Weighted cluster bounds for the Hubbard model on the square lattice of columnar dimers at n = 1

Spin-½ electrons move on an infinite two-dimensional lattice with sites A and B in each cell. Each cell's bonds, with the far end's cell offset in brackets, are of three types:
  α (dimers): A–B, with t = 1
  β (between dimers): B–A(1,0), with t = 0.7
  γ (between dimers): A–A(0,1), B–B(0,1), with t = 0.7
Each site has four bonds.

  H = −Σ_bonds t T_ij + Σ_sites (U/2) q_i²,

with T_ij = Σ_σ (c†_iσ c_jσ + h.c.) and q_i = n_i − 1. Here U = 6. There is n = 1 electron per site, and e is the ground-state energy per site. How well do clusters of 2 to 8 sites, and stars, bound e from below?

Bounds are rounded outwards (lower ones down, upper ones up), and levels are rounded down unless marked “about”. Unless stated otherwise, gaps and percentages come from the printed numbers.

Single bonds. Sharing each site's terms equally among its bonds writes H as a sum of two-site operators h.
  α, 1 per cell: h = −T_12 + 0.75(q_1² + q_2²). With N = 0 to 4 electrons the lowest levels are 1.5, −0.25, 0.75 − 0.25√73 ≥ −1.3861, −0.25 and 1.5.
  β, 1 per cell: h = −0.7 T_12 + 0.75(q_1² + q_2²). The levels are 1.5, 0.05, 0.75 − 0.05√1009 ≥ −0.8383, 0.05 and 1.5.
  γ, 2 per cell: the same h as β.
The minima add, so e ≥ [−1.3861 − 0.8383 + 2 × (−0.8383)]/2 = −1.9505.

Stars. Give each site its own terms and half of each of its bonds. Its neighbours then enter through a single orbital 2, with hopping ½√(Σt²).
  Σt² = 1² + 3 × 0.7², so h = −√0.6175 T_12 + 3 q_1², with lowest levels 3, 1.5 − 0.05√1147 ≥ −0.1934, 1.5 − 0.2√118 ≥ −0.6726, 1.5 − 0.05√1147 ≥ −0.1934 and 3 for N = 0 to 4.
So e ≥ 2 × (−0.6726)/2 = −0.6726.

Upper bounds come from trial states. Uncorrelated sites, filled at random so as to minimize just the on-site terms, have energy 0. A Hartree–Fock state in a doubled cell (local spins up to 0.44, hardly any net spin) gives e ≤ −0.3821. Separate strips holding 7/8 of the bonds, in matrix-product states of bond dimension 120, give e ≤ −0.4062. A gap is the distance from a lower bound to −0.4062, relative to the energy 0.4062 gained over the uncorrelated sites.

Anderson's clusters. Averaging a ground state over the lattice's symmetries keeps its energy and gives equivalent terms equal means. All sites are equivalent. So if a cluster operator h has the same total coefficient, for each type of term, as one cell of H, then 2e = ⟨h⟩, which is at least the lowest level λ of h over all sectors of particle number and Sᶻ. Particle–hole symmetry makes a chemical potential unnecessary. A cluster's means refer to the lowest state of h, or to a mixture if there are several. Several clusters (I, II, …) may share h, and then their λ add. In equal sharing, each of them counts once for every symmetric copy that it has per cell. The table gives the lower bound on e when each total is shared equally, and when the shares are optimized. Sites are named by position, so B10 is site B of cell (1,0).
row | sites | shape | bonds | largest sector | equal weights | optimized | gap | seconds
(a) | A00 B00 A01; A00 B00 A10 | path; path | 1α 1γ; 1α 1β | 9 | −1.4443 | −1.2411 | 206% | <0.1
(b) | A00 B00 B01 A10 | star | 1α 1β 1γ | 36 | −1.1093 | −0.8639 | 113% | <0.1
(c) | A00 B00 A01 B01 A10 | 4-ring, one dangling site | 2α 1β 2γ | 100 | −0.8829 | −0.7667 | 89% | 0.1
(d) | B00 A01 B01 B02 A11 | star | 1α 1β 2γ | 100 | −0.9275 | −0.6591 | 62% | 0.1
(e) | A00 B00 A01 B01 A10 A11 | two 4-rings | 2α 2β 3γ | 400 | −0.7562 | −0.6815 | 68% | 0.2
(f) | A00 B00 A01 B01 B02 A11 | 4-ring, two dangling sites | 2α 1β 3γ | 400 | −0.8359 | −0.6336 | 56% | 0.5
(g) | A00 B00 A01 B01 A02 B02 A11 | two 4-rings, one dangling site | 3α 1β 4γ | 1225 | −0.8376 | −0.6127 | 51% | 0.8
(h) | A00 B00 A01 B01 A10 B10 A11 B11 | three 4-rings | 4α 2β 4γ | 4900 | −0.7182 | −0.6483 | 60% | 3
(i) | B01 A10 B10 A11 B11 A12 B12 A21 | two 4-rings, two dangling sites | 3α 2β 4γ | 4900 | −0.7597 | −0.5755 | 42% | 3
With equal weights (g) and (i) each lose to some smaller cluster. Optimized, (d) with 5 sites beats every equal-weight row. At equal size, optimized (d) beats (c), (f) beats (e) and (i) beats (h) despite having fewer bonds.

Number the sites as listed, from 1. Row (a) has bonds α 12, γ 13 in I and α 12, β 23 in II. Its optimized weights round to
  h on I = −0.67 T_12 − 1.4 T_13 + 2.93 q_1² − 0.03 q_2² + 1.1 q_3².
  h on II = −0.33 T_12 − 0.7 T_23 − 0.02 q_1² + 1.47 q_2² + 0.55 q_3².
With 0, 1, 2, … electrons the lowest levels are about 4.00, 0.22, −1.657, −1.657, −1.657, 0.22, 4.00 on I; 2.00, 0.11, −0.829, −0.824, −0.829, 0.11, 2.00 on II. The proved minima give e ≥ [−1.6571 − 0.8290]/2 ≥ −1.2431. A separate certificate, not shown, has less rounded coefficients, and its own minima over all particle numbers give −1.2411.

Row (d) has bonds α 23, β 35, γ 13 34. Its optimized weights round to
  h = −T_23 − 0.7 T_35 − 1.4(T_13 + T_34)/2 + 0.55 q_2² + 5.45 q_3².
The levels are about 6.00, 0.11, −1.15, −1.318, −1.318, −1.318, −1.318, −1.318, −1.15, 0.11, 6.00. The proved minimum gives e ≥ −1.3181/2 ≥ −0.6591.

Row (f) has bonds α 12 34, β 46, γ 13 24 45. Its optimized weights round to
  h = −0.15 T_12 − 0.85 T_34 − 0.7 T_46 − 0.17 T_13 − 0.71 T_24 − 0.52 T_45 + 0.27 q_1² + 0.33 q_2² + 0.6 q_3² + 4.57 q_4² − 0.02 q_5² + 0.25 q_6².
The levels are about 6.00, 1.00, −0.33, −0.71, −1.03, −1.252, −1.267, −1.252, −1.03, −0.71, −0.33, 1.00, 6.00. The proved minimum gives e ≥ −1.2671/2 ≥ −0.6336.

Row (i) has bonds α 23 45 67, β 14 58, γ 24 35 46 57. In its certificate, h is the sum over rows of the coefficient times the average of the operators.
operators | equal share | mean at equal shares (uncertified) | optimized coefficient, rounded
T_ij on α bonds, total −1:
  T_23, T_67 | 2/3 | 1.10 | −0.16
  T_45 | 1/3 | 0.40 | −0.84
q_i², total 6:
  q_1², q_8² | 1/4 | 0.13 | 0.18
  q_2², q_3², q_6², q_7² | 1/2 | 0.17 | 0.77
  q_4², q_5² | 1/4 | 0.23 | 5.05
The terms that leave no choice add −0.7(T_14 + T_58)/2 − 1.4(T_24 + T_35 + T_46 + T_57)/4.
The levels are about 6.00, 2.52, 0.13, −0.23, −0.58, −0.81, −0.98, −1.07, −1.151, −1.07, −0.98, −0.81, −0.58, −0.23, 0.13, 2.52, 6.00. The proved minimum gives e ≥ −1.1510/2 = −0.5755. Equal weights let ⟨T_23⟩ exceed ⟨T_45⟩ by 0.70, and the optimum brings both to about 0.74.

Reweighting (i) gains 0.1842, or 52% of its gap at equal weights. By the unrounded bounds of separate runs, reweighting only q_i² gives 23% of that gain and only T_ij gives 18%.

The gap 0.1693 of (i) splits among the terms of H by the difference of their uncertified means:
term | coefficient per site | mean in the bound | in the best trial state | part of the gap
T_ij on α bonds | −0.5 | 0.7385 | 0.8490 | −0.0553
T_ij on β bonds | −0.35 | 0.8205 | 0.3352 | 0.1699
T_ij on γ bonds | −0.7 | 0.6244 | 0.2574 | 0.2569
q_i² | 3 | 0.1727 | 0.1053 | −0.2022

Result: −0.5755 ≤ e ≤ −0.4062, a gap of 42%. The lower bound comes from row (i), as worked above. The best mean-field energy found, −0.3821, is too high by 0.0241 to 0.1934.